Anticommutation bounds for Ising bonds with mixed axes on a 6-site fragment of the face-centred cubic lattice

With Pauli matrices X, Y, Z on 6 sites, H is the sum of
XᵢXⱼ on i–j = 1–2, 1–4, 1–5, 2–4, 2–5, 4–5
2ZᵢZⱼ on i–j = 1–3, 2–6, 3–4, 5–6
Bound its lowest eigenvalue E₀.

Bounds, including those on the stars' eigenvalues, are rounded outwards (lower ones down, upper ones up). Percentages come from the printed bounds.

The 10 terms alone give E₀ ≥ −6×1 − 4×2 = −14. If strings P anticommute in pairs, (Σ cP)² = Σ c². Split H into such groups, and add up their minima:
  X₁X₂ + 2Z₁Z₃ ≥ −√5
  X₁X₄ ≥ −1
  X₁X₅ ≥ −1
  X₂X₄ + 2Z₃Z₄ ≥ −√5
  X₂X₅ + 2Z₂Z₆ ≥ −√5
  X₄X₅ + 2Z₅Z₆ ≥ −√5
So E₀ ≥ −4×√5 − 2×1 ≥ −10.945.

Halving some terms between two groups does better:
  X₁X₂ + Z₂Z₆ ≥ −√2
  X₁X₄ + Z₁Z₃ ≥ −√2
  X₁X₅ + Z₁Z₃ ≥ −√2
  X₂X₄ + Z₂Z₆ ≥ −√2
  X₂X₅ + 2Z₅Z₆ ≥ −√5
  X₄X₅ + 2Z₃Z₄ ≥ −√5
So E₀ ≥ −4×√2 − 2×√5 ≥ −10.129.

Or split H into stars, each with half of each of one site's bonds. Their lowest eigenvalues are at least −1.803 for {1,2,4,5} and −2 for {3,6}, so E₀ ≥ −11.212.

From above, take a stabilizer state with Z₁Z₃ = Z₂Z₆ = Z₃Z₄ = Z₅Z₆ = −1. The other 6 terms average 0, as each anticommutes with one of these (X₁X₂ with Z₁Z₃, X₁X₄ with Z₁Z₃, X₁X₅ with Z₁Z₃, X₂X₄ with Z₂Z₆, X₂X₅ with Z₂Z₆, X₄X₅ with Z₃Z₄). So E₀ ≤ −4×2 = −8.

Diagonalization certifies −8.49461 ≤ E₀ ≤ −8.49460. Relative to that upper bound, the groups are 19% off, the stars 32% and the stabilizer state 5.8%. A moment bound minimizes ⟨H⟩ requiring only ⟨O†O⟩ ≥ 0, for O in the span of 1 and:
  the 18 single Paulis (5 moments after symmetry): E₀ ≥ −10.001, 18% off
  the 10 terms, knowing only which anticommute (Lovász): E₀ ≥ −10.001, 18% off
  the terms, with their true products (8 moments): E₀ ≥ −8.507, 0.15% off
  + all strings on a site or bond (19 moments): E₀ ≥ −8.49536, 0.0089% off
  + products of touching terms (20 moments): E₀ ≥ −8.49461, <0.001% off
  + products of any two terms (21 moments): E₀ ≥ −8.49461, <0.001% off

Uncertified means of each type of term:
term | Lovász | last relaxation | a ground state
XX | −0.600 | −0.137 | −0.137
ZZ | −0.800 | −0.959 | −0.959